From DQ towards DQG, one inequality at a time: the thioformaldehyde radical anion (H₂CS⁻) with C–H1 at 1.9 Å, (5e, 5o)

The model geometry is planar C2v, with these bond lengths in Å: C–S 1.71; each C–H 1.10. Angle: H1–C–H2 115°. From there C–H1 is set to 1.9 Å, the pieces moving rigidly. H is the Coulomb Hamiltonian of 5 electrons in the 5 natural orbitals of a ²A″ CASSCF/cc-pVDZ solution, with 10 inner orbitals (8 a′, 2 a″) kept full. This finite model is defined by its integrals in double precision, and its lower bounds say nothing about the continuum.

Orbitals (Cs labels; main atomic weights):
1 (a′): σ(C–S); S 3p 49%, C 2p 28%
2 (a′): σ(C–H1); H1 1s 58%, C 2p 31%
3 (a″): π*(C–S); C 2p 82%, S 3p 16%
4 (a′): σ*(C–H1); H1 1s 41%, C 2p 37%
5 (a′): σ*(C–S); S 3p 43%, C 2p 30%

The determinant Φ with occupations |22100⟩ and unpaired spins up lies at −436.3922 hartree. E is H's lowest doublet eigenvalue, in millihartree (mEh) from there, and −E will be called the correlation energy. Starting from the DQ lower bound, how much does each short violated inequality of type G buy?

Energy bounds are rounded outwards (lower ones down, upper ones up). The gaps and percentages that follow come from the printed numbers.

⟨H⟩ is linear in the one- and two-electron density matrices (the moments), so its minimum under conditions that every state obeys is a lower bound, here certified in interval arithmetic. The minimizing moments are called the optimum. With annihilators a, occupations n = a†a and their total N, ⟨B†B⟩ ≥ 0 for any linear combination B of monomials aa (D), a†a† (Q) or a†a (G). With S_z = S = 1/2, the sum rules are ⟨X(N↑ − 3)⟩ = ⟨X(N↓ − 2)⟩ = ⟨XS₊⟩ = 0 for X = 1 or a†a.

Full CI (35 ²A″ functions) gives a state Ψ with the leading weights |22100⟩ 0.901, |20120⟩ 0.065, |21110⟩ 0.021, |02102⟩ 0.0068, |11111⟩ 0.0017, |12101⟩ 0.0017 and occupations 1.978, 1.845, 1.000, 0.157, 0.020. Ψ proves E ≤ −63.987 and is numerically exact, so a lower bound's gap to that is its own slack. DQ gives E ≥ −109.9, a gap of 72% of the correlation energy, and DQG gives E ≥ −65.569 (2.5%, in 0.2 s). Each step below finds a few monomials that expose a violation in the last optimum, imposes the condition on all their combinations (a small block of its matrix), and minimizes again. Progress is given as a share of the way from DQ to DQG. Moments are uncertified, and those of the DQ optimum include the occupations 1.926, 1.847, 1.000, 0.153, 0.074.

Step 1. The optimum violates G on orbitals 1 [σ(C–S)], 2 [σ(C–H1)], 4 [σ*(C–H1)] and 5 [σ*(C–S)]. Take B₁ = a†₄↑a₂↑, B₂ = a†₂↓a₄↓ and B₃ = a†₁↑a₅↑.
rounded mean of | Ψ | DQ
B₁†B₁ = n₂↑(1−n₄↑) = n₂↑ − n₂↑n₄↑ | 0.914 | 0.917
B₂†B₂ = (1−n₂↓)n₄↓ = n₄↓ − n₂↓n₄↓ | 0.070 | 0.069
B₃†B₃ = (1−n₁↑)n₅↑ = n₅↑ − n₁↑n₅↑ | 0.009 | 0.034
B₁†B₂ = a†₂↑a₄↑a†₂↓a₄↓ = a†₂↑a†₂↓a₄↓a₄↑ | −0.244 | −0.253
B₁†B₃ = a†₂↑a₄↑a†₁↑a₅↑ = −a†₁↑a†₂↑a₅↑a₄↑ | 0.017 | 0.167
B₂†B₃ = a†₄↓a₂↓a†₁↑a₅↑ = −a†₁↑a†₄↓a₅↑a₂↓ | −0.005 | 0.008
For B = B₁ + 2B₂ − 2B₃, the last column gives ⟨B†B⟩ = 0.917 + 4×0.069 + 4×0.034 − 4×0.253 − 4×0.167 − 8×0.008 = −0.415, against 0.226 in Ψ. Then E ≥ −104.2, up by 5.7, and 13% of the way.

Step 2. The optimum violates G on orbitals 1 [σ(C–S)], 2 [σ(C–H1)], 4 [σ*(C–H1)] and 5 [σ*(C–S)]. Take B₁ = a†₄↓a₂↓, B₂ = a†₂↑a₄↑ and B₃ = a†₁↑a₅↑.
rounded mean of | Ψ | after step 1
B₁†B₁ = n₂↓(1−n₄↓) = n₂↓ − n₂↓n₄↓ | 0.915 | 0.912
B₂†B₂ = (1−n₂↑)n₄↑ = n₄↑ − n₂↑n₄↑ | 0.070 | 0.079
B₃†B₃ = (1−n₁↑)n₅↑ = n₅↑ − n₁↑n₅↑ | 0.009 | 0.032
B₁†B₂ = a†₂↓a₄↓a†₂↑a₄↑ = a†₂↑a†₂↓a₄↓a₄↑ | −0.244 | −0.237
B₁†B₃ = a†₂↓a₄↓a†₁↑a₅↑ = −a†₁↑a†₂↓a₅↑a₄↓ | 0.021 | 0.180
B₂†B₃ = a†₄↑a₂↑a†₁↑a₅↑ = −a†₁↑a†₄↑a₅↑a₂↑ | −0.009 | 0.029
For B = B₁ + 2B₂ − 2B₃, the last column gives ⟨B†B⟩ = 0.912 + 4×0.079 + 4×0.032 − 4×0.237 − 4×0.180 − 8×0.029 = −0.544, against 0.243 in Ψ. Then E ≥ −100.4, up by 3.8, and 21% of the way.

Step 3. The optimum violates G on orbitals 1 [σ(C–S)], 2 [σ(C–H1)], 4 [σ*(C–H1)] and 5 [σ*(C–S)]. Take B₁ = a†₄↓a₂↓, B₂ = a†₂↑a₄↑ and B₃ = a†₁↓a₅↓.
rounded mean of | Ψ | after step 2
B₁†B₁ = n₂↓(1−n₄↓) = n₂↓ − n₂↓n₄↓ | 0.915 | 0.918
B₂†B₂ = (1−n₂↑)n₄↑ = n₄↑ − n₂↑n₄↑ | 0.070 | 0.072
B₃†B₃ = (1−n₁↓)n₅↓ = n₅↓ − n₁↓n₅↓ | 0.009 | 0.030
B₁†B₂ = a†₂↓a₄↓a†₂↑a₄↑ = a†₂↑a†₂↓a₄↓a₄↑ | −0.244 | −0.224
B₁†B₃ = a†₂↓a₄↓a†₁↓a₅↓ = −a†₁↓a†₂↓a₅↓a₄↓ | 0.015 | 0.158
B₂†B₃ = a†₄↑a₂↑a†₁↓a₅↓ = −a†₁↓a†₄↑a₅↓a₂↑ | −0.005 | 0.006
For B = B₁ + 2B₂ − 2B₃, the last column gives ⟨B†B⟩ = 0.918 + 4×0.072 + 4×0.030 − 4×0.224 − 4×0.158 − 8×0.006 = −0.250, against 0.235 in Ψ. Then E ≥ −97.3, up by 3.1, and 28% of the way.

Step 4. The optimum violates G on orbitals 1 [σ(C–S)], 2 [σ(C–H1)], 4 [σ*(C–H1)] and 5 [σ*(C–S)]. Take B₁ = a†₄↑a₂↑, B₂ = a†₂↓a₄↓ and B₃ = a†₁↓a₅↓.
rounded mean of | Ψ | after step 3
B₁†B₁ = n₂↑(1−n₄↑) = n₂↑ − n₂↑n₄↑ | 0.914 | 0.911
B₂†B₂ = (1−n₂↓)n₄↓ = n₄↓ − n₂↓n₄↓ | 0.070 | 0.072
B₃†B₃ = (1−n₁↓)n₅↓ = n₅↓ − n₁↓n₅↓ | 0.009 | 0.030
B₁†B₂ = a†₂↑a₄↑a†₂↓a₄↓ = a†₂↑a†₂↓a₄↓a₄↑ | −0.244 | −0.214
B₁†B₃ = a†₂↑a₄↑a†₁↓a₅↓ = −a†₁↓a†₂↑a₅↓a₄↑ | 0.023 | 0.171
B₂†B₃ = a†₄↓a₂↓a†₁↓a₅↓ = −a†₁↓a†₄↓a₅↓a₂↓ | −0.008 | 0.024
For B = B₁ + 2B₂ − 2B₃, the last column gives ⟨B†B⟩ = 0.911 + 4×0.072 + 4×0.030 − 4×0.214 − 4×0.171 − 8×0.024 = −0.413, against 0.226 in Ψ. Then E ≥ −94.1, up by 3.2, and 36% of the way.

Step 5. The optimum violates G on orbitals 1 [σ(C–S)], 2 [σ(C–H1)], 4 [σ*(C–H1)] and 5 [σ*(C–S)]. Take B₁ = a†₅↑a₁↑, B₂ = a†₄↑a₂↑ and B₃ = a†₁↓a₅↓.
rounded mean of | Ψ | after step 4
B₁†B₁ = n₁↑(1−n₅↑) = n₁↑ − n₁↑n₅↑ | 0.989 | 0.964
B₂†B₂ = n₂↑(1−n₄↑) = n₂↑ − n₂↑n₄↑ | 0.914 | 0.917
B₃†B₃ = (1−n₁↓)n₅↓ = n₅↓ − n₁↓n₅↓ | 0.009 | 0.031
B₁†B₂ = a†₁↑a₅↑a†₄↑a₂↑ = −a†₁↑a†₄↑a₅↑a₂↑ | −0.009 | −0.014
B₁†B₃ = a†₁↑a₅↑a†₁↓a₅↓ = a†₁↑a†₁↓a₅↓a₅↑ | −0.087 | −0.174
B₂†B₃ = a†₂↑a₄↑a†₁↓a₅↓ = −a†₁↓a†₂↑a₅↓a₄↑ | 0.023 | 0.138
For B = B₁ − B₂ + 5B₃, the last column gives ⟨B†B⟩ = 0.964 + 0.917 + 25×0.031 + 2×0.014 − 10×0.174 − 10×0.138 = −0.436, against 1.046 in Ψ. Then E ≥ −91.3, up by 2.8, and 42% of the way.

Step 6. The optimum violates G on orbitals 3 [π*(C–S)] and 4 [σ*(C–H1)]. For B = a†₄↑a₃↓, B†B = n₃↓(1−n₄↑) = n₃↓ − n₃↓n₄↑ has the mean 0.001 in Ψ, but −0.008 in that optimum. Then E ≥ −91.0, up by 0.3, and 43% of the way.

Step 7. The optimum violates G on orbitals 2 [σ(C–H1)] and 3 [π*(C–S)]. For B = a†₂↑a₃↓, B†B = (1−n₂↑)n₃↓ = n₃↓ − n₂↑n₃↓ has the rounded mean 0.000 in Ψ, but −0.008 in that optimum. Then E ≥ −90.9, up by 0.1, and 43% of the way.

Step 8. The optimum violates G on orbitals 2 [σ(C–H1)], 4 [σ*(C–H1)] and 5 [σ*(C–S)]. Take B₁ = a†₂↑a₅↓ and B₂ = a†₄↑a₅↓.
rounded mean of | Ψ | after step 7
B₁†B₁ = (1−n₂↑)n₅↓ = n₅↓ − n₂↑n₅↓ | 0.001 | 0.008
B₂†B₂ = (1−n₄↑)n₅↓ = n₅↓ − n₄↑n₅↓ | 0.008 | −0.002
B₁†B₂ = −n₅↓a†₄↑a₂↑ | 0.001 | −0.011
The last column's −0.002 for B₂ is already impossible, and the cross term makes it worse. For B = B₁ + B₂, ⟨B†B⟩ = 0.008 − 0.002 − 2×0.011 = −0.016, against 0.011 in Ψ. Then E ≥ −90.6, up by 0.3, and 44% of the way.

Step 9. The optimum violates G on orbitals 1 [σ(C–S)], 2 [σ(C–H1)], 4 [σ*(C–H1)] and 5 [σ*(C–S)]. Take B₁ = a†₄↓a₂↓, B₂ = a†₁↓a₅↓ and B₃ = a†₁↑a₅↑.
rounded mean of | Ψ | after step 8
B₁†B₁ = n₂↓(1−n₄↓) = n₂↓ − n₂↓n₄↓ | 0.915 | 0.912
B₂†B₂ = (1−n₁↓)n₅↓ = n₅↓ − n₁↓n₅↓ | 0.009 | 0.031
B₃†B₃ = (1−n₁↑)n₅↑ = n₅↑ − n₁↑n₅↑ | 0.009 | 0.030
B₁†B₂ = a†₂↓a₄↓a†₁↓a₅↓ = −a†₁↓a†₂↓a₅↓a₄↓ | 0.015 | 0.142
B₁†B₃ = a†₂↓a₄↓a†₁↑a₅↑ = −a†₁↑a†₂↓a₅↑a₄↓ | 0.021 | 0.134
B₂†B₃ = a†₅↓a₁↓a†₁↑a₅↑ = −a†₁↑a†₅↓a₅↑a₁↓ | 0.001 | −0.001
For B = B₁ − 3B₂ − 3B₃, the last column gives ⟨B†B⟩ = 0.912 + 9×0.031 + 9×0.030 − 6×0.142 − 6×0.134 − 18×0.001 = −0.213, against 0.879 in Ψ. Then E ≥ −90.1, up by 0.5, and 45% of the way.

Step 10. The optimum violates G on orbitals 2 [σ(C–H1)] and 3 [π*(C–S)]. For B = a†₃↑a₂↓, B†B = n₂↓(1−n₃↑) = n₂↓ − n₂↓n₃↑ has the mean 0.001 in Ψ, but −0.006 in that optimum. Then E ≥ −90.0, up by 0.1, and 45% of the way.

Some later steps, taken in the same way:
step | type | the block's lowest eigenvalue | E ≥ | of the way | gap over −E
15 | G | −0.0058 | −88.6 | 48% | 38%
20 | G | −0.0041 | −87.8 | 50% | 37%
30 | G | −0.0023 | −86.7 | 52% | 35%
40 | G | −0.00072 | −86.5 | 53% | 35%

At step 10, withdrawing the block of step 1, 2, 3, 4, 5, 6, 7, 8, 9 or 10 would cost 4.7, 1.5, 3.2, 1.1, 3.3, 0.4, 0.1, 0.2, 0.5 or 0.1 mEh. After step 40, the whole matrix still has an eigenvalue of −0.11 in G.